Raising a lower bound a few operators at a time: 4 electrons in 4 orbitals of the nitrite ion

The nitrite ion (NO₂⁻, SMILES O=N[O-], with its heavy atoms numbered from the left). Bond lengths in Å: O1–N, N–O3 1.27. We keep 4 electrons in 4 localized RHF/cc-pVDZ orbitals, and freeze the other 20. Filled in the mean field: 1 = σ(N–O3), 2 = π(N–O3). Empty: 3 = π*(O1–N–O3), 4 = σ*(N–O3).

Let a_p and b_p remove an up and a down electron from orbital p, and E_pq = a_p†a_q + b_p†b_q. Then H = Σ h_pq E_pq + ½ Σ (pq|rs) (E_pq E_rs − δ_qr E_ps) is defined by these rounded integrals, with h_pq = h_qp and (pq|rs) = (qp|rs) = (rs|pq). Any others are set to zero. That can drop small repulsion integrals, apart from their mean field, which we add to h. With that and the rounding, this H is only a model of the active space. Energies are in millihartree.
h11 = −2941, h22 = −2061, h33 = −1432, h44 = −1571, h14 = 196, h23 = −165
(11|11) = 888, (11|22) = 624, (11|33) = 548, (11|44) = 779, (22|22) = 624, (22|33) = 464, (22|44) = 591, (33|33) = 566, (33|44) = 555, (44|44) = 748
(12|12) = 60, (13|13) = 22, (14|14) = 202, (23|23) = 120, (24|24) = 30, (34|34) = 33
(11|14) = −25, (11|23) = 26, (22|14) = −94, (22|23) = 106, (33|14) = 66, (33|23) = −57, (44|14) = −13, (44|23) = 22
(12|13) = −6, (12|24) = −17, (12|34) = −36, (13|24) = −21, (13|34) = 14, (14|23) = −119

E₀ is the lowest energy of this finite-basis H for 4 electrons with total spin 0. ⟨H⟩ is linear in the moments γ_pq = ⟨E_pq⟩ and Γ(pq|rs) = ⟨E_pq E_rs⟩ − δ_qr γ_ps, the spin-free one- and two-electron reduced density matrices (RDMs). As H is real, we can take the state to be real, with γ_pq = γ_qp and Γ(pq|rs) = Γ(rs|pq) = Γ(qp|sr). Minimizing ⟨H⟩ over all values of the moments that meet a chosen set of necessary conditions is a semidefinite program, and gives a lower bound (the variational 2-RDM method, or bootstrap).

Our operators are the excitations E_pq, the triplet excitations M_pq = √6 b_p†a_q, the singlet pairs S_pq = b_q a_p + b_p a_q, the triplet pairs T_pq = √6 a_q a_p, the hole pairs S† and T†, and c_p = √2 a_p and c†. The square roots only clear fractions. Averaging a state over all directions of its spin leaves γ and Γ unchanged, so we always do so, for trial states too. Then γ and Γ determine the averages of our operators' products. Normal ordering gives
⟨E_pq†E_rs⟩ = δ_pr γ_qs + Γ(qp|rs)
⟨M_pq†M_rs⟩ = 3δ_pr γ_qs − Γ(qp|rs) − 2Γ(qs|rp)
⟨S_pq†S_rs⟩ = Γ(pr|qs) + Γ(ps|qr)
⟨T_pq†T_rs⟩ = Γ(pr|qs) − Γ(ps|qr)
For holes, add 2δ_pq w_rs + 2δ_rs w_pq − δ_ps w_rq − δ_rq w_ps to each Γ(pq|rs), where w = δ − γ.

The N-representability conditions that we impose are:
- Sum rules, two for the number of electrons and one for the total spin: R = Σ γ_pp − 4, R_pq = Σ_r Γ(pq|rr) − 3γ_pq and V_pq = Σ_r Γ(pr|rq) are zero.
- Box bounds: 0 ≤ γ_pp ≤ 2, 0 ≤ Γ(pp|qq) ≤ 4, and any other γ is within ±1 and Γ within ±2.
- ⟨A†A⟩ ≥ 0 for each single operator A above.
- The square O†O has ⟨O†O⟩ ≥ 0 for every real combination O of the operators in a chosen basis, so that their moment matrix ⟨A†B⟩ is positive semidefinite. It has a block for each type of operator, and the constant 1 counts as type E. Complete blocks give the P (S, T), Q (S†, T†) and G (E, M) conditions.

This H is small enough to diagonalize, so we do that first. To make a trial state, we take the main kets of the exact lowest state, and optimize and round their amplitudes. This trial state, which we don't normalize, gives an upper bound. In its kets, pq creates the singlet pair a_p†b_q† + a_q†b_p†, and pp creates a_p†b_p†.
ψ = 200|11 22⟩ − 26|11 33⟩ − 14|22 44⟩ − 12|11 23⟩ + 8|14 23⟩ − 4|11 44⟩ − 4|12 34⟩ + 3|14 33⟩ + 3|33 44⟩
Its energy is U ≈ −6169.742, and its correlation energy, counted from its first ket, is 54. The orbitals hold 1.98, 1.95, 0.05 and 0.02 electrons. By the gap we mean U minus the lower bound, and by a gain or loss a rise or fall of the lower bound. We also solve with complete blocks beforehand, and use that bound and E₀ to judge our progress and decide when to stop.

We start with these operators in the basis:
Complete blocks: S, S†, T, T†
The bound is then −6294.9.

At each step we look for single operators or small groups that would rule out the current minimizer, and shortlist them, mainly by cheap estimates that use ψ. We try each candidate by solving again, and keep the one that raises the bound most per operator. Those that we show or work through are picked afterwards: the winner, and a sample that favours large gains and violations. Choices are made before rounding, and ties or very near ties are broken arbitrarily. Gains, losses and computed bounds follow from the rounded gaps, so a very small gain or loss shows as zero. Moments, matrix entries, weights and other diagnostics are each rounded from unrounded values, so they can disagree in the last digits, or show as zero when small. Numbers are computed in floating point unless they are called proved. Proved bounds are rounded outwards, and the windows between them come from the printed numbers, as do percentages. By the minimizer we mean the optimal moments, taken near their analytic centre if they aren't unique.

The dual solution is a certificate: it writes ⟨H⟩ as the bound plus nonnegative terms, such as weighted squares. A term's slack is its value in ψ, so the slacks add up to the gap and show where the bound, or ψ, falls short. In a tight certificate, an operator's square can therefore have a large weight only if the operator nearly annihilates ψ. A certificate's split into squares isn't unique, so squares that we quote in different places can come from different splits. If a square averages to −v at the minimizer, forcing it up to zero should raise the bound by about kv²/2, where k is its stiffness. A new operator often gains more than that, since it allows other squares too. One extra solve gives the stiffness of every square: 1/k = gᵀ(∇²Φ)⁻¹g, where g is the gradient of that average with respect to the independent moments, and Φ = −μ Σ log det is the interior-point solver's barrier, summed over the blocks and scalar inequalities, at the central path's point with μ = gap/200.

Step 1. The gap is 125.2. We try 22 candidates, and show 6.
(a) The minimizer has Γ(14|23) = 0.88 (0.19 in ψ; coefficient −238 in ⟨H⟩, counting every term with this moment), γ22 = 1.87, γ44 = 0.10, Γ(14|41) = 0.00 and Γ(23|32) = 0.05. For O = E14 − 0.4 E32,
⟨O†O⟩ = [γ44 + Γ(14|41)] + 0.16[γ22 + Γ(23|32)] − 0.8Γ(14|23) = 0.10 + 0.31 − 0.70 = −0.29, against 0.19 in ψ.
Adding E14 and E32 would give the enlarged matrix the lowest eigenvalue −0.25, whose eigenvector's square has stiffness 1500, which suggests a gain of 47. They gain 54.6.
(b) The minimizer has γ11 = 1.90 and γ33 = 0.13. For O = E23 − 0.4 E41,
⟨O†O⟩ = [γ33 + Γ(23|32)] + 0.16[γ11 + Γ(14|41)] − 0.8Γ(14|23) = 0.18 + 0.30 − 0.70 = −0.22, against 0.23 in ψ.
Adding E23 and E41 would give eigenvalue −0.19 and stiffness 460, so we expect 8.3. They gain 10.6.
(c) The minimizer has Γ(14|14) = −0.44 and Γ(14|32) = −0.01. For O = E14 − 0.4 E32 + 0.2 E41,
⟨O†O⟩ = [γ44 + Γ(14|41)] + 0.16[γ22 + Γ(23|32)] + 0.04[γ11 + Γ(14|41)] − 0.8Γ(14|23) + 0.4Γ(14|14) − 0.16Γ(14|32) = 0.10 + 0.31 + 0.08 − 0.70 − 0.18 + 0.00 = −0.39, against 0.22 in ψ.
Adding E14, E32 and E41 would give eigenvalue −0.32 and stiffness 1200, so we expect 61. They gain 82.2.
Gains from other candidates: E11, E14 and E22 → 6.7; E14, E23 and E32 → 79.3; E14, E33 and E44 → 6.6.
We keep E14, E32 and E41. The new certificate has E41 in the square of E14 − 0.18 E32 + 0.12 E41, with weight 501, and its cross terms with E41 supply 119 of the coefficient 202 of Γ(14|14) in ⟨H⟩.

Step 2. The gap is 43.0. We try 14 candidates, and show 6.
Terms with most slack, taking at most one from each block: the square of E14 − 0.18 E32 + 0.12 E41 with weight 501 has 11; the square of T24 + 0.72 T13 − 0.67 T34 + … with weight 34 has 7; the square of T13† + 0.72 T24† + 0.67 T12† + … with weight 34 has 7.
The off-diagonal moments that lower the minimizer's energy most, relative to ψ, are γ14 = −0.12 (−0.01 in ψ; coefficient 392 in ⟨H⟩), Γ(22|23) = −0.28 (−0.12 in ψ; coefficient 212 in ⟨H⟩) and Γ(14|23) = 0.33 (0.19 in ψ; coefficient −238 in ⟨H⟩).
The minimizer has Γ(14|32) = 0.10 (−0.04 in ψ; coefficient −238 in ⟨H⟩) and Γ(33|44) = 0.08 (0.01 in ψ). For A = M34 and B = M21,
⟨A†A⟩ = 3γ44 − 2Γ(33|44) − Γ(34|43) = 0.0527
⟨A†B⟩ = −Γ(12|34) − 2Γ(14|32) = −0.1470, ⟨B†B⟩ = 3γ11 − 2Γ(11|22) − Γ(12|21) = 0.380
So O = A + 0.4B has ⟨O†O⟩ = −0.0041, against 0.10 in ψ.
Adding M21 and M34 would give eigenvalue −0.0037 and stiffness 650, so we expect less than 0.1. They gain 0.0.
Other candidates:
add | lowest eigenvector of the enlarged matrix | eigenvalue −v | eigenvector's square in ψ | k | kv²/2 | gain
E23 | 0.7 E14 − 0.6 E23 − 0.3 E32 + 0.2 E41 | −0.18 | 0.045 | 1000 | 16 | 24.9
E33 | 0.9 E14 + 0.4 E33 − 0.1 E32 + 0.1 E41 | −0.046 | 0.021 | 3400 | 3.6 | 8.6
M12, M21, M34 | 0.9 M34 + 0.4 M21 + 0.2 M12 | −0.0076 | 0.077 | 710 | <0.1 | 0.0
M12, M34, M43 | 0.9 M12 + 0.4 M43 + 0.3 M34 | −0.010 | 0.072 | 680 | <0.1 | 0.0
M14, M22, M32 | 0.9 M22 − 0.3 M14 − 0.2 M32 | −0.0057 | 0.081 | 350 | <0.1 | 0.0
We keep E23, which moves an electron from π*(O1–N–O3) to π(N–O3). Since E23 takes an electron from the nearly empty π*(O1–N–O3), it nearly annihilates ψ, and its square averages to only 0.067 there. The new certificate has E23 in the square of E14 − 0.27 E23 − 0.17 E32 + 0.13 E41, with weight 501, and its cross terms with E23 supply 46 of the coefficient 120 of Γ(23|23) in ⟨H⟩.

Step 3. The gap is 18.06. We try 18 candidates, and show 6.
The minimizer has γ22 = 1.89 (1.95 in ψ) and Γ(22|23) = −0.25 (−0.12 in ψ; coefficient 212 in ⟨H⟩). For A = M22, B = M14 and C = M32,
⟨A†A⟩ = 3γ22 − 3Γ(22|22) = 0.101
⟨A†B⟩ = −2Γ(12|24) − Γ(14|22) = 0.002, ⟨B†B⟩ = 3γ44 − 2Γ(11|44) − Γ(14|41) = 0.06
⟨A†C⟩ = −3Γ(22|23) = 0.756, ⟨B†C⟩ = −2Γ(13|24) − Γ(14|23) = −0.19, ⟨C†C⟩ = 3γ22 − 2Γ(22|33) − Γ(23|32) = 5.57
So O = A − 0.4B − 0.15C has ⟨O†O⟩ = −0.015, against 0.076 in ψ.
Adding M14, M22 and M32 would give eigenvalue −0.013 and stiffness 1200, so we expect 0.10. They gain 0.12.
Other candidates:
add | eigenvector | −v | in ψ | k | kv²/2 | gain
E11 | 0.8 E23 − 0.5 E14 + 0.2 E32 + 0.1 E11 + … | −0.035 | 0.039 | 2400 | 1.5 | 2.12
E11, E33 | 0.7 E23 − 0.6 E14 − 0.4 E33 + 0.2 E32 + … | −0.066 | 0.030 | 2400 | 5.2 | 12.22
E22 | 0.8 E23 − 0.6 E14 + 0.2 E32 + 0.1 E22 + … | −0.046 | 0.042 | 2400 | 2.5 | 3.70
E33 | 0.9 E14 + 0.4 E33 − 0.3 E23 + 0.1 E41 + … | −0.032 | 0.010 | 6200 | 3.2 | 7.76
M23, M33 | 0.8 M33 + 0.6 M23 | −0.0023 | 0.019 | 2000 | 0.01 | 0.00
We keep E33, which counts the electrons in π*(O1–N–O3).

Step 4. The gap is 10.30. We try 15 candidates, and show 8.
Slack in each block or other part of the certificate, leaving out any that rounds to zero: single operators 0.7, E 2.2, S 4.7, S† 1.5, T 0.6, T† 0.6.
The minimizer has Γ(22|23) = −0.21 (−0.12 in ψ; coefficient 212 in ⟨H⟩) and γ22 = 1.939 (1.948 in ψ). For A = M22 and B = M32,
⟨A†A⟩ = 3γ22 − 3Γ(22|22) = 0.050
⟨A†B⟩ = −3Γ(22|23) = 0.62, ⟨B†B⟩ = 3γ22 − 2Γ(22|33) − Γ(23|32) = 5.75
So O = A − 0.1B has ⟨O†O⟩ = −0.017, against 0.042 in ψ.
Adding M22 and M32 would give eigenvalue −0.017 and stiffness 4500, so we expect 0.65. They gain 0.57.
Other candidates:
add | eigenvector | −v | in ψ | k | kv²/2 | gain
1 | 0.8 E23 − 0.5 E14 − 0.2 E33 + 0.2 + … | −0.045 | 0.019 | 3800 | 3.8 | 4.42
E11 | 0.8 E23 − 0.5 E14 − 0.2 E33 + 0.1 E11 + … | −0.049 | 0.022 | 3100 | 3.7 | 4.46
E22 | 0.8 E23 − 0.5 E14 + 0.2 E32 + 0.1 E22 + … | −0.049 | 0.024 | 2900 | 3.5 | 4.48
M11, M23, M33 | 0.8 M33 + 0.5 M23 − 0.3 M11 | −0.022 | 0.017 | 4200 | 1.0 | 0.97
M11, M44 | 0.7 M44 + 0.7 M11 | −0.019 | 0.0046 | 5400 | 1.0 | 0.92
M14, M23, M33 | 0.7 M33 + 0.6 M23 + 0.4 M14 | −0.029 | 0.016 | 2100 | 0.88 | 0.95
M22, M23 | 0.8 M22 − 0.6 M23 | −0.016 | 0.019 | 4800 | 0.61 | 0.64
We keep E22, which counts the electrons in π(N–O3). The new certificate has E22 in the square of E14 − 0.94 E23 + 0.3 E33 − 0.06 E22 + …, with weight 144.

Step 5. The gap is 5.82. We try 15 candidates, and show 8.
Terms with most slack: the square of E14 − 0.4 E23 + 0.23 E33 − 0.14 E32 + … with weight 508 has 0.8; the square of S23 − 0.93 S14 − 0.52 S44 − 0.3 S33 + … with weight 27 has 0.8; the square of E24 with weight 247 has 0.6.
The minimizer has Γ(33|33) = 0.046 (0.034 in ψ) and γ22 = 1.939 (1.948 in ψ). For A = M33, B = M22 and C = M11,
⟨A†A⟩ = 3γ33 − 3Γ(33|33) = 0.045
⟨A†B⟩ = −Γ(22|33) − 2Γ(23|32) = −0.056, ⟨B†B⟩ = 3γ22 − 3Γ(22|22) = 0.046
⟨A†C⟩ = −Γ(11|33) − 2Γ(13|31) = 0.023, ⟨B†C⟩ = −Γ(11|22) − 2Γ(12|21) = −0.013, ⟨C†C⟩ = 3γ11 − 3Γ(11|11) = 0.02
So O = A + 0.9B − 0.3C has ⟨O†O⟩ = −0.024, against 0.014 in ψ.
Adding M11, M22 and M33 would give eigenvalue −0.012 and stiffness 2900, so we expect 0.21. They gain 0.25.
Other candidates:
add | eigenvector | −v | in ψ | k | kv²/2 | gain
E11 | 0.7 E23 + 0.6 E14 + 0.2 E11 − 0.2 E22 + … | −0.0028 | 0.0033 | 34000 | 0.13 | 0.19
E12, E13, E24 | 0.7 E13 − 0.7 E24 − 0.2 E12 | −0.012 | 0.0017 | 23000 | 1.7 | 0.81
E13, E24 | 0.7 E24 − 0.7 E13 | −0.010 | 0.0013 | 33000 | 1.7 | 0.67
E13, E24, E34 | 0.7 E24 − 0.7 E13 + 0.3 E34 | −0.012 | 0.0017 | 20000 | 1.4 | 0.88
M11, M44 | 0.7 M44 + 0.7 M11 | −0.010 | 0.0046 | 4800 | 0.24 | 0.25
M22, M33 | 0.7 M33 + 0.7 M22 | −0.010 | 0.0046 | 4800 | 0.24 | 0.25
M22, M33, M44 | 0.7 M22 + 0.6 M33 − 0.3 M44 | −0.013 | 0.0080 | 2800 | 0.24 | 0.25
We keep E13 and E24. Since E24 takes an electron from the nearly empty σ*(N–O3), it nearly annihilates ψ, and its square averages to only 0.0024 there. The new certificate has E24 in the square of E24 − 0.17 E13, with weight 221.

Step 6. The gap is 5.15. We try 22 candidates, and show 9.
Slack by part: single operators 0.3, E 1.7, S 0.9, S† 1.1, T 0.6, T† 0.6.
The minimizer has Γ(24|42) = −0.0245 (−0.019 in ψ; coefficient 30 in ⟨H⟩), γ22 = 1.94, γ44 = 0.0245 and Γ(24|24) = −0.054. For O = E24 + 0.03 E42,
⟨O†O⟩ = [γ44 + Γ(24|42)] + 0.0009[γ22 + Γ(24|42)] + 0.06Γ(24|24) = 0.00000 + 0.00172 − 0.00324 = −0.00152, against 0.0018 in ψ.
Adding E42 would give eigenvalue −0.0015 and stiffness 92000, so we expect 0.10. It gains 0.24.
Other candidates:
add | eigenvector | −v | in ψ | k | kv²/2 | gain
E11 | 0.7 E14 + 0.6 E23 + 0.2 E11 − 0.2 E22 + … | −0.0030 | 0.0035 | 41000 | 0.18 | 0.30
E12 | E13 − 0.3 E12 + 0.09 E24 | −0.0022 | 0.0023 | 30000 | 0.07 | 0.14
E12, E21 | 0.8 E13 + 0.6 E24 − 0.3 E12 + 0.2 E21 | −0.0035 | 0.0035 | 15000 | 0.09 | 0.21
E34 | 0.9 E24 + 0.3 E34 + 0.3 E13 | −0.0027 | 0.0035 | 28000 | 0.10 | 0.21
M11, M33, M44 | 0.7 M11 + 0.7 M44 − 0.2 M33 | −0.010 | 0.0066 | 3000 | 0.15 | 0.15
M11, M44 | 0.7 M44 + 0.7 M11 | −0.0086 | 0.0046 | 4400 | 0.16 | 0.15
M14, M32, M41 | M14 − 0.09 M41 + 0.03 M32 | −0.010 | 0.0035 | 7300 | 0.37 | 0.41
M22, M33 | 0.7 M33 + 0.7 M22 | −0.0086 | 0.0046 | 4400 | 0.16 | 0.15
We keep E11, which counts the electrons in σ(N–O3).

Step 7. The gap is 4.85. We try 20 candidates, and show 11.
(a) The minimizer has Γ(33|33) = 0.045 (0.034 in ψ). For A = M22, B = M33 and C = M44,
⟨A†A⟩ = 3γ22 − 3Γ(22|22) = 0.043
⟨A†B⟩ = −Γ(22|33) − 2Γ(23|32) = −0.052, ⟨B†B⟩ = 3γ33 − 3Γ(33|33) = 0.042
⟨A†C⟩ = −Γ(22|44) − 2Γ(24|42) = 0.023, ⟨B†C⟩ = −Γ(33|44) − 2Γ(34|43) = −0.014, ⟨C†C⟩ = 3γ44 − 3Γ(44|44) = 0.02
So O = A + 0.9B − 0.4C has ⟨O†O⟩ = −0.022, against 0.017 in ψ.
Adding M22, M33 and M44 would give eigenvalue −0.011 and stiffness 2700, so we expect 0.16. They gain 0.19.
(b) The minimizer has Γ(12|34) = 0.036 (0.031 in ψ; coefficient −72 in ⟨H⟩). For A = E12, B = E43 and C = E42,
⟨A†A⟩ = γ22 + Γ(12|21) = 0.021
⟨A†B⟩ = Γ(12|34) = 0.0365, ⟨B†B⟩ = γ33 + Γ(34|43) = 0.056
⟨A†C⟩ = Γ(12|24) = 0.025, ⟨B†C⟩ = γ23 + Γ(24|43) = −0.12, ⟨C†C⟩ = γ22 + Γ(24|42) = 1.92
So O = A − 0.7B − 0.06C has ⟨O†O⟩ = −0.0088, against 0.0017 in ψ.
Adding E12, E42 and E43 would give eigenvalue −0.0058 and stiffness 24000, so we expect 0.40. They gain 0.74, and separately they gain 0.07, 0.21 and 0.07.
Gains from other candidates: E12 → 0.07; E21, E31 and E34 → 0.72; E31 → 0.05; E34 → 0.13; E34 and E42 → 0.33; E42 → 0.21; E43 → 0.07; M11 and M44 → 0.19; M22 and M33 → 0.19.
We keep E12, E42 and E43. The new certificate has E42 in the square of E12 − 0.71 E43 − 0.67 E24 − 0.07 E42 + …, with weight 87, and its cross terms with E42 supply 8.7 of the coefficient 30 of Γ(24|24) in ⟨H⟩.

Step 8. The gap is 4.11. We try 11 candidates, and show 7.
Terms with most slack: the square of S24 − 0.89 S34 + 0.13 S13 + 0.11 S12 with weight 61 has 0.7; the square of E14 − 0.3 E23 + 0.15 E33 − 0.13 E32 + … with weight 585 has 0.7.
add | eigenvector | −v | in ψ | k | kv²/2 | gain
E21 | 0.7 E12 − 0.5 E43 − 0.4 E24 − 0.1 E21 + … | −0.00094 | 0.0010 | 89000 | 0.04 | 0.11
E21, E31, E34 | 0.6 E34 + 0.6 E12 − 0.4 E43 − 0.4 E21 + … | −0.0081 | 0.0011 | 11000 | 0.36 | 0.48
E21, E34 | 0.6 E12 + 0.5 E34 − 0.5 E43 − 0.3 E21 + … | −0.0062 | 0.0015 | 12000 | 0.23 | 0.39
E31 | 0.8 E13 − 0.6 E24 − 0.06 E43 + 0.022 E31 + … | −0.00087 | 0.0041 | 110000 | 0.04 | 0.07
E34 | 0.6 E12 + 0.5 E24 − 0.5 E43 + 0.2 E34 + … | −0.0016 | 0.0019 | 56000 | 0.07 | 0.15
M14, M23, M32, M41 | 0.7 M14 − 0.7 M23 + 0.1 M32 − 0.09 M41 | −0.028 | 0.0067 | 2800 | 1.1 | 1.09
M23, M33, M44 | 0.7 M33 + 0.5 M44 + 0.4 M23 | −0.00057 | 0.013 | 7300 | <0.01 | 0.01
We keep M14, M23, M32 and M41. To see why M14 and M41 go together, note that M14|22 44⟩ = −M41|11 22⟩. These kets have amplitudes −14 and 200 in ψ, so they cancel in M14 − 0.07 M41. Its square averages to 0.0027 in ψ, against 0.032 for M14 alone. The new certificate has M41 in the square of M14 − 0.48 M23 + 0.09 M32 − 0.08 M41, with weight 68, and its cross terms with M41 supply 35 of the coefficient 202 of Γ(14|14) in ⟨H⟩.

Step 9. The gap is 3.02. We try 12 candidates, and show 7.
add | eigenvector | −v | in ψ | k | kv²/2 | gain
1 | 0.6 E14 − 0.3 E23 − 0.3 E22 + 0.6 + … | −0.00028 | 0.00072 | 410000 | 0.02 | 0.03
E21, E34 | 0.6 E12 + 0.5 E34 − 0.5 E43 − 0.4 E21 + … | −0.0076 | 0.0012 | 13000 | 0.38 | 0.58
E31 | 0.8 E13 + 0.6 E24 + 0.04 E31 + 0.03 E42 + … | −0.0025 | 0.0023 | 25000 | 0.08 | 0.11
E34 | 0.7 E12 − 0.5 E43 − 0.3 E24 + 0.3 E34 + … | −0.0015 | 0.0027 | 140000 | 0.16 | 0.25
M22 | 0.7 M14 − 0.5 M23 + 0.5 M22 − 0.06 M41 + … | −0.0088 | 0.0041 | 5600 | 0.22 | 0.27
M33 | 0.7 M14 − 0.5 M23 − 0.5 M33 − 0.06 M41 + … | −0.0082 | 0.0042 | 4100 | 0.14 | 0.19
M44 | 0.8 M14 − 0.5 M23 − 0.2 M44 + 0.08 M32 + … | −0.0021 | 0.0024 | 22000 | 0.05 | 0.09
We keep E21 and E34. The new certificate has E21 in the square of E12 − 0.68 E43 − 0.36 E24 + 0.28 E34 − 0.16 E21 + …, with weight 135, and its cross terms with E21 supply −12 of the coefficient −72 of Γ(12|34) in ⟨H⟩.

Step 10. The gap is 2.440. We try 12 candidates, and show 8.
Slack by part: single operators 0.16, E 1.39, M 0.08, S 0.13, S† 0.42, T 0.13, T† 0.13.
Terms with most slack: the square of E14 − 0.37 E23 + 0.18 E33 − 0.14 E32 + … with weight 573 has 0.6; the square of S22† + 0.81 S23† − 0.52 S11† + 0.08 S33† + … with weight 38 has 0.25.
add | eigenvector | −v | in ψ | k | kv²/2 | gain
1 | 0.5 E14 − 0.4 E22 − 0.3 E33 + 0.6 + … | −0.00063 | 0.00071 | 440000 | 0.087 | 0.115
E31 | 0.6 E24 + 0.5 E34 − 0.4 E21 + 0.04 E31 + … | −0.0015 | 0.00086 | 78000 | 0.088 | 0.108
E44 | 0.5 E14 + 0.5 E11 − 0.4 E22 + 0.4 E44 + … | −0.0018 | 0.0014 | 26000 | 0.042 | 0.115
M11 | 0.8 M14 − 0.5 M23 + 0.2 M11 + 0.08 M32 + … | −0.0019 | 0.0022 | 40000 | 0.072 | 0.101
M11, M22 | 0.6 M14 + 0.5 M22 − 0.5 M23 + 0.3 M11 + … | −0.017 | 0.0041 | 3600 | 0.52 | 0.584
M22 | 0.7 M14 − 0.5 M23 + 0.5 M22 − 0.06 M41 + … | −0.011 | 0.0047 | 6700 | 0.41 | 0.495
M22, M33, M44 | 0.6 M14 − 0.5 M23 − 0.4 M44 + 0.3 M22 + … | −0.020 | 0.0070 | 2200 | 0.44 | 0.586
M33 | 0.7 M14 − 0.6 M23 − 0.5 M33 − 0.06 M41 + … | −0.010 | 0.0045 | 5300 | 0.27 | 0.363
We keep M22, which flips the spin in π(N–O3).

With 19 operators added, the bound is −6171.687 and the gap is 1.945. We stop here, because little is left to gain in this way.

To judge what completing one block would gain, we can add up kv²/2 over the negative eigenvectors that it would have at the last minimizer:
block | lowest eigenvalue | Σ kv²/2 | gain
E | −0.0057 | 0.22 | 0.214
M | −0.0041 | 0.085 | 0.133
Completing every block, which gives all of P, Q and G, would leave a gap of 1.655. Adding the T1 and T2 conditions as well, ⟨O†O + OO†⟩ ≥ 0 for every cubic O, would leave 0.420.

To see which of the first 9 choices still matter, we take each out of the final basis in turn:
operators | gain when added | loss if removed now
E14, E32, E41 | 82.2 | 122.4
E23 | 24.9 | 28.5
E33 | 7.76 | 2.46
E22 | 4.48 | 0.162
E13, E24 | 0.67 | 1.89
E11 | 0.30 | 0.264
E12, E42, E43 | 0.74 | 2.05
M14, M23, M32, M41 | 1.09 | 1.77
E21, E34 | 0.58 | 0.809

Every eigenstate is also stationary, with ⟨[H, E_pq]⟩ = 0, which is linear in the same moments.
This is what the most violated of these conditions would have gained at step 3, where the gap was 18.06 and our choice gained 7.76:
condition | value at the minimizer | gain
⟨[H, E14]⟩ = 0 | −139 | 1.62
⟨[H, E23]⟩ = 0 | 85 | 2.91
Imposing them for all p and q gains 2.94 at that step, 0.001 with the final basis, and 0.000 with complete blocks.

For a proof in whole numbers, we take the conditions that we chose, and leave out operators or split blocks wherever that loses little. We then search for whole numbers near their sum-of-squares certificate for 20⟨H⟩, by lattice reduction and simulated annealing, having found nothing good enough for 10⟨H⟩. Each Gram matrix Z below is given by its lower triangle. It is positive semidefinite, since in Gaussian elimination every pivot is positive, and so Σ Z_AB ⟨A†B⟩ ≥ 0.

E14: 12681
E23: −2935 3247
E33: 1766 −1001 386
E32: −1586 705 −299 243
E41: 1223 −541 230 −187 144
E11: 607 132 18 −40 31 64
E22: −691 66 −71 74 −57 −49 47
Pivots: 12681, 2568, 3.5, 0.16, 0.08, 2.0, 0.003

E24: 2974
E12: −223 2864
E13: −2173 −312 1858
E43: 313 −2021 76 1445
E34: −329 815 110 −588 271
E21: 412 −474 −220 352 −183 149
E42: 40 −175 −1 125 −53 33 11
Pivots: 2974, 2847, 191, 6.4, 15, 8.9, 0.02

M14: 850
M23: −733 666
M22: 358 −320 166
M32: 99 −89 42 12
M41: −77 67 −33 −9 7
Pivots: 850, 34, 11, 0.01, 0.001

S44: 1757
S33: 453 527
S23: −138 −266 151
S14: 255 96 −46 52
S11: 138 40 −13 20 11
S22: 83 56 −25 14 7 7
Pivots: 1757, 410, 11, 5.2, 0.10, 0.001

S34: 947
S13: 131 21
S12: −87 −12 8
Pivots: 947, 2.9, 0.007

S11†: 1769
S22†: 530 592
S23†: 63 276 178
S14†: −222 −89 −21 32
S44†: 145 47 8 −18 12
S33†: 70 58 24 −11 6 6
Pivots: 1769, 433, 23, 3.0, 0.02, 0.02

T14†: 2770
T23†: −1820 2159
Pivots: 2770, 963

Sum rules: −20971 R + 7595 R11 − 1614 R14 + 4975 R22 + 880 R23 + 3308 R33 + 6845 R44 − 2339 V11 + 146 V14 + 518 V22 + 408 V23 + 900 V33 − 2903 V44
Subtract the averages of all these from 20⟨H⟩. For example, these coefficients of 20⟨H⟩ split as follows:
γ23: −6600 = −840 (E) − 1920 (M) − 1200 (S†) − 2640 (sum rules)
Γ(11|23): 1040 = 184 (E) − 24 (S) + 880 (sum rules)
Γ(12|21): 1200 = 3013 (E) + 8 (S) − 1821 (sum rules)
Γ(14|14): 4040 = 2446 (E) + 462 (M) + 552 (S) + 580 (S†)
Γ(14|23): −4760 = −4254 (E) − 332 (M) − 174 (S)
Γ(22|23): 4240 = 280 (E) + 1668 (M) − 100 (S) + 1104 (S†) + 1288 (sum rules)
Γ(23|23): 2400 = 1410 (E) + 534 (M) + 224 (S) + 232 (S†)
The remainder is −123394 − 24γ11 + 7Γ(22|33), which by the box bounds is at least −123442.
So E₀ ≥ −123442/20. The computed bound was −6171.687, so this shorter proof gives up 0.413.

With the trial state, we have proved −6172.100 ≤ E₀ ≤ −6169.741, a window of 2.359, or 4.4% of ψ's correlation energy. Our earlier diagonalization gave E₀ ≈ −6170.132, so the lower bound is off by 1.968 and the upper by 0.391.